A local average in the Ising antiferromagnet in a field on the pyrochlore lattice

The infinite pyrochlore lattice has sites A, B, C and D in each cell (x,y,z). The bonds are A–B, A–B(−1,0,0), A–C, A–C(0,−1,0), A–D, A–D(0,0,−1), B–C, B–C(1,−1,0), B–D, B–D(1,0,−1), C–D, C–D(0,1,−1) and their translates, where a bare letter means cell 0. Each site has a spin + or −, and δᵢⱼ is 1 for equal spins and 0 otherwise, while uᵢ is 1 for + and 0 for −. The Boltzmann weight has a factor (2/3)^δᵢⱼ for each bond and 5^uᵢ for each site. Up to a shift of the energy's zero, that is H = −ΣJσᵢσⱼ − hΣσᵢ with βJ = −0.203 and βh = 0.805. Bound ⟨uᵢ⟩ on site D, averaged over the lattice's symmetries, in any periodic Gibbs state.

Bounds are rounded outwards (lower ones down, upper ones up), and the gaps between them come from the printed numbers.

Averaging over lattice symmetries keeps a state Gibbs. In a Gibbs state any finite set of free sites has Boltzmann probabilities given its boundary (the Dobrushin–Lanford–Ruelle equations), but the boundary's distribution is unknown. So any quantity's average lies between its least and greatest conditional mean, and terms that average to zero by symmetry may be added to it first. The tables give these conditional means, with one boundary state for each distinct row of means, and in each ⟨X⟩ is the wanted average.

Let site 0 = A be free, with the boundary 1 = B, 2 = B(−1,0,0), 3 = C, 4 = C(0,−1,0), 5 = D, 6 = D(0,0,−1). Take X = u₀, Y = (u₁ + u₂ + u₃ + u₄ + u₅ + u₆)/6, V = (δ₀₁ + δ₀₂ + δ₀₃ + δ₀₄ + δ₀₅ + δ₀₆)/6 and W = (δ₁₃ + δ₁₅ + δ₂₄ + δ₂₆ + δ₃₅ + δ₄₆)/6. By symmetry ⟨X⟩ = ⟨Y⟩ and ⟨V⟩ = ⟨W⟩.
boundary | odds +:− | X | Y | V | W | X − (3/7)(X − Y) − (7/72)(V − W) | X − (15/28)(X − Y)
++++++ | 320:729 | 0.305052 | 1 | 0.305052 | 1 | 0.670 | 0.67735
+++++− | 80:81 | 80/161 | 5/6 | 481/966 | 2/3 | 0.6575 | 0.677
++++−− | 20:9 | 20/29 | 2/3 | 49/87 | 1/3 | 0.6575 | 0.677
+++−+− | 20:9 | 20/29 | 2/3 | 49/87 | 2/3 | 0.690 | 0.677
+++−−− | 5:1 | 5/6 | 1/2 | 1/2 | 1/3 | 0.674 | 0.655
++−−−− | 45:4 | 45/49 | 1/3 | 53/147 | 1/3 | 0.665 | 0.605
+−+−+− | 5:1 | 5/6 | 1/2 | 1/2 | 1 | 0.739 | 0.655
+−+−−− | 45:4 | 45/49 | 1/3 | 53/147 | 2/3 | 0.697 | 0.605
+−−−−− | 405:16 | 405/421 | 1/6 | 0.192 | 2/3 | 0.667 | 0.536
−−−−−− | 3645:64 | 0.9827 | 0 | 64/3709 | 1 | 0.6571 | 0.456
X − (3/7)(X − Y) − (7/72)(V − W) is least at −−−−−−, so ⟨X⟩ ≥ 0.6571. X − (15/28)(X − Y) is greatest at ++++++, so ⟨X⟩ ≤ 0.6774.

Let sites 0 = B(−1,0,0) and 1 = A be free, with the boundary 2 = A(−1,0,0), 3 = C(−1,0,0), 4 = C(0,−1,0), 5 = D(−1,0,0), 6 = D(0,0,−1), 7 = B, 8 = C, 9 = D. Take X = (u₀ + u₁)/2, Y = (u₂ + u₃ + u₄ + u₅ + u₆ + u₇ + u₈ + u₉)/8 and V = (u₄ + u₆)/2. By symmetry ⟨X⟩ = ⟨Y⟩ and ⟨X⟩ = ⟨V⟩.
boundary | odds ++:+−:−+:−− | X | Y | V | X − (27/82)(X − Y) − (1/43)(X − V) | X − (11/32)(X − Y) − (3/35)(X − V)
++++++++ | 25600:58320:58320:59049 | 0.416913 | 1 | 1 | 0.62247 | 0.667
+++++++− | 6400:6480:14580:6561 | 0.4976 | 7/8 | 1 | 0.634 | 0.670
++++++−− | 1600:720:3645:729 | 0.565 | 3/4 | 1 | 0.636 | 0.666
+++++−−− | 1600:320:3645:324 | 0.6083 | 5/8 | 1 | 0.623 | 0.648
++++−+++ | 1600:1620:1620:729 | 0.5782 | 7/8 | 1/2 | 0.674 | 0.6735
++++−++− | 400:180:405:81 | 0.6496 | 3/4 | 1/2 | 0.679 | 0.671
++++−+−− | 400:80:405:36 | 0.698 | 5/8 | 1/2 | 0.669 | 0.656
++++−−−− | 3600:320:3645:144 | 0.724 | 1/2 | 1/2 | 0.645 | 0.628
+++−+++− | 1600:1620:1620:729 | 0.5782 | 3/4 | 1 | 0.645 | 0.673
+++−++−− | 400:180:405:81 | 0.650 | 5/8 | 1 | 0.650 | 0.671
+++−+−−− | 400:80:405:36 | 0.698 | 1/2 | 1 | 0.640 | 0.656
+++−−++− | 100:45:45:9 | 145/199 | 5/8 | 1/2 | 0.689 | 0.673
+++−−+−− | 100:20:45:4 | 265/338 | 1/2 | 1/2 | 0.684 | 0.662
+++−−−−− | 900:80:405:16 | 0.815 | 3/8 | 1/2 | 0.663 | 0.637
++−+−+++ | 100:45:45:9 | 145/199 | 3/4 | 0 | 0.719 | 0.67353
++−+−++− | 100:20:45:4 | 265/338 | 5/8 | 0 | 0.713 | 0.662
++−+−+−− | 900:80:405:16 | 0.8155 | 1/2 | 0 | 0.693 | 0.637
++−+−−−− | 8100:320:3645:64 | 0.831 | 3/8 | 0 | 0.662 | 0.603
++−−−++− | 225:45:45:4 | 270/319 | 1/2 | 0 | 0.713 | 0.655
++−−−+−− | 2025:180:405:16 | 0.8825 | 3/8 | 0 | 0.695 | 0.632
++−−−−−− | 18225:720:3645:64 | 0.901 | 1/4 | 0 | 0.666 | 0.600
+−+−++−− | 100:45:45:9 | 145/199 | 1/2 | 1 | 0.660 | 0.673
+−+−+−−− | 100:20:45:4 | 265/338 | 3/8 | 1 | 0.654 | 0.662
+−+−−+−− | 225:45:45:4 | 270/319 | 3/8 | 1/2 | 0.683 | 0.655
+−+−−−−− | 2025:180:405:16 | 0.8825 | 1/4 | 1/2 | 0.665 | 0.632
+−−−−+−− | 18225:1620:1620:64 | 0.922 | 1/4 | 0 | 0.679 | 0.612
+−−−−−−− | 164025:6480:14580:256 | 0.942 | 1/8 | 0 | 0.651 | 0.580
−−+−+−−− | 225:45:45:4 | 270/319 | 1/4 | 1 | 0.654 | 0.655
−−+−−−−− | 18225:1620:1620:64 | 0.922 | 1/8 | 1/2 | 0.650 | 0.612
−−−−−−−− | 1476225:58320:58320:1024 | 0.9628 | 0 | 0 | 0.623 | 0.549
X − (27/82)(X − Y) − (1/43)(X − V) is least at ++++++++, so ⟨X⟩ ≥ 0.6224. X − (11/32)(X − Y) − (3/35)(X − V) is greatest at ++−+−+++, so ⟨X⟩ ≤ 0.6736.

Using every such identity gives a linear program for the boundary states' probabilities. Each row below adds one set of free sites, which replaces any that it contains. Gaps are relative to |⟨uᵢ⟩ − 1/2|, the distance from random states, which is 0.167 at the last row's midpoint.
region added | unknowns | ⟨uᵢ⟩ ≥ | ⟨uᵢ⟩ ≤ | gap | time
each single site | 13 | 0.659 | 0.677 | 11% | <0.01 s
B(−1,0,0), A | 84 | 0.6643 | 0.6698 | 3.3% | 0.02 s
C(0,−1,0), B(−1,0,0), A | 208 | 0.6653 | 0.6698 | 2.7% | 0.05 s
A, B, A(1,0,0) | 496 | 0.6654 | 0.6683 | 1.7% | 0.3 s
D(0,0,−1), C(0,−1,0), B(−1,0,0), A | 506 | 0.6654 | 0.6683 | 1.7% | 0.3 s

In row 3, the range is [0.4978, 0.9249] from one region and its own symmetries alone, [0.6408, 0.6721] with identities between single sites and [0.6648, 0.6699] with those between pairs. The largest shifts, in total variation, that each neighbour alone can cause in a site's distribution sum to as much as 6×900/4669 ≈ 1.16, so Dobrushin's criterion does not apply. With the weight (2/3)^(δᵢⱼ) changed to w^(δᵢⱼ), row 3 gives [0.5717, 0.5911] at w = 1/3, [0.6118, 0.6204] at w = 1/2, [0.7235, 0.7251] at w = 4/5 and [0.7629, 0.7634] at w = 7/8.